A sum of squares for a cluster–Ising model on an infinite sawtooth chain

Each site has a spin ½ with Pauli matrices X, Y, Z, and a string is a product of these. H is the sum of h over all shifts of the site numbers by multiples of 2. Enclose the ground-state energy per cell, e₀, for
  (a) h = −Z₁Z₂X₃Z₄Z₅ − Z₁X₂Z₃ − X₁X₂ − X₁X₃ − X₂X₃
  (b) h = −Z₁Z₂X₃Z₄Z₅ − 3Z₁X₂Z₃ + 4Y₁Y₂ + Y₁Y₃ + Y₂Y₃

Bounds are rounded outwards (lower ones down, upper ones up). Unless stated otherwise, percentages come from the rounded numbers as printed.

(a) Giving each term its own lowest eigenvalue, e₀ ≥ −5. The aim is to write the energy as a constant plus squares A†A, whose means cannot be negative. H is unchanged by shifts. Average the ground state over them, and write ≃ between operators that then have equal means. In A†A, two strings with real coefficients leave a cross term only if they commute, and a relative factor i reverses that. Take
  A₁ = 6 − 2Z₁Z₂X₃Z₄Z₅ − X₂X₃ − 2Z₃X₄Z₅ − 2X₅X₆ − 2X₅X₇
    A₁² = 53 − 24Z₁Z₂X₃Z₄Z₅ − 12X₂X₃ − 24Z₃X₄Z₅ − 24X₅X₆ − 24X₅X₇ + 8Z₁Z₂Y₃Y₄ + 4X₂X₃X₅X₆ + 4X₂X₃X₅X₇ + 8X₆X₇ ≃ 53 − 24Z₁Z₂X₃Z₄Z₅ − 4X₂X₃ − 24Z₁X₂Z₃ − 24X₁X₂ − 24X₁X₃ + 8Z₁Z₂Y₃Y₄ + 4X₂X₃X₅X₆ + 4X₂X₃X₅X₇
  A₂ = Z₁Z₂X₃Z₄Z₅ − 2Z₃X₄Z₅ + 2iZ₃Y₅
    A₂†A₂ = 9 − 4Z₁Z₂Y₃Y₄ − 8X₄X₅ ≃ 9 − 4Z₁Z₂Y₃Y₄ − 8X₂X₃
Let W = A₁² + 2A₂†A₂, and compare it with the energy term by term:
operator | coefficient in W | in 24h
Z₁Z₂X₃Z₄Z₅ | −24 | −24
Z₁X₂Z₃ | −24 | −24
X₁X₂ | −24 | −24
X₁X₃ | −24 | −24
X₂X₃ | −4 + 2·(−8) = −20 | −24
Z₁Z₂Y₃Y₄ | 8 + 2·(−4) = 0 | 0
X₂X₃X₅X₆ | 4 | 0
X₂X₃X₅X₇ | 4 | 0
1 | 53 + 2·9 = 71 | 0
So 24h ≃ W − 71 − 4X₂X₃ − 4X₂X₃X₅X₆ − 4X₂X₃X₅X₇. As ⟨W⟩ ≥ 0 and no string's mean exceeds 1 in size, e₀ ≥ (−71 − 4 − 4 − 4)/24 = −83/24 ≥ −3.4584.

For an upper bound, start from the uniform mixture with X₁X₂ = X₂X₃ = X₃X₄ = X₄X₅ = 1, repeated every four sites. With c = cos θ and s = sin θ, U = exp(iθG/2) has U†PU = cP + i·sPG if P anticommutes with G. Apply U, with all its repeats, in turn for
  G = Z₃Y₅, c₁ = 40/41, s₁ = 9/41
  G = Y₁Z₃, c₂ = 40/41, s₂ = 9/41
Only products of the fixed strings have nonzero means in the starting state, so ⟨Z₁Z₂X₃Z₄Z₅⟩ = ⟨Z₃Z₄X₅Z₆Z₇⟩ = 0, ⟨Z₁X₂Z₃⟩ = c₁s₂ = 360/1681, ⟨X₁X₂⟩ = ⟨X₂X₃⟩ = ⟨X₃X₄⟩ = ⟨X₄X₅⟩ = c₁c₂ = 1600/1681, ⟨X₁X₃⟩ = c₁² = 1600/1681, ⟨Z₃X₄Z₅⟩ = s₁c₂ = 360/1681, ⟨X₃X₅⟩ = c₂² = 1600/1681. The terms of h and of its shift by 2 give e₀ ≤ [−360/1681 − 1600/1681 − 1600/1681 − 1600/1681 − 360/1681 − 1600/1681 − 1600/1681 − 1600/1681]/2 = −5160/1681 ≤ −3.0696.

Hence −3.4584 ≤ e₀ ≤ −3.0696, a gap of 13% of the trial energy's depth below the spectrum's mean (at 0). A ring of 12 sites gives −3.154 (uncertified). Of the unrounded lower bound's slack in that ring, in shares rounded to add up, the squares in turn hold 60%, 32%, and the leftover terms 8%.

(b) Term by term, e₀ ≥ −10. Average as before. Take
  A₁ = 10 − Z₁Z₂X₃Z₄Z₅ − 6Z₃X₄Z₅ + 8Y₅Y₆ + 2Y₅Y₇
    A₁² = 205 − 20Z₁Z₂X₃Z₄Z₅ − 120Z₃X₄Z₅ + 160Y₅Y₆ + 40Y₅Y₇ + 12Z₁Z₂Y₃Y₄ + 32Y₆Y₇ ≃ 205 − 20Z₁Z₂X₃Z₄Z₅ − 120Z₁X₂Z₃ + 160Y₁Y₂ + 40Y₁Y₃ + 12Z₁Z₂Y₃Y₄ + 32Y₂Y₃
  A₂ = 6 + 2Y₂Y₃ − 5Z₃Z₄X₅Z₆Z₇
    A₂² = 65 + 24Y₂Y₃ − 60Z₃Z₄X₅Z₆Z₇ ≃ 65 + 24Y₂Y₃ − 60Z₁Z₂X₃Z₄Z₅
Let W = 3A₁² + A₂²:
operator | in W | in 120h
Z₁Z₂X₃Z₄Z₅ | 3·(−20) − 60 = −120 | −120
Z₁X₂Z₃ | 3·(−120) = −360 | −360
Y₁Y₂ | 3·160 = 480 | 480
Y₁Y₃ | 3·40 = 120 | 120
Y₂Y₃ | 3·32 + 24 = 120 | 120
Z₁Z₂Y₃Y₄ | 3·12 = 36 | 0
1 | 3·205 + 65 = 680 | 0
So 120h ≃ W − 680 − 36Z₁Z₂Y₃Y₄. Thus e₀ ≥ (−680 − 36)/120 = −179/30 ≥ −5.9667.

For an upper bound, start from the uniform mixture with Y₁Y₂ = Y₂Y₃ = −1, repeated every two sites. Apply U, with all its repeats, for
  G = Z₁X₂X₃Y₄, c₁ = 21/29, s₁ = 20/29
Then ⟨Z₁Z₂X₃Z₄Z₅⟩ = 0, ⟨Z₁X₂Z₃⟩ = s₁ = 20/29, ⟨Y₁Y₂⟩ = ⟨Y₂Y₃⟩ = −c₁ = −21/29, ⟨Y₁Y₃⟩ = c₁² = 441/841. This gives ⟨h⟩ = −3·(20/29) + 4·(−21/29) + 441/841 − 21/29 = −4344/841 ≤ −5.1652.

Hence −5.9667 ≤ e₀ ≤ −5.1652, a gap of 16% of the trial energy's depth below the spectrum's mean (at 0). A ring of 12 sites gives −5.714. The squares hold 33%, 62%, and the leftover terms 5%.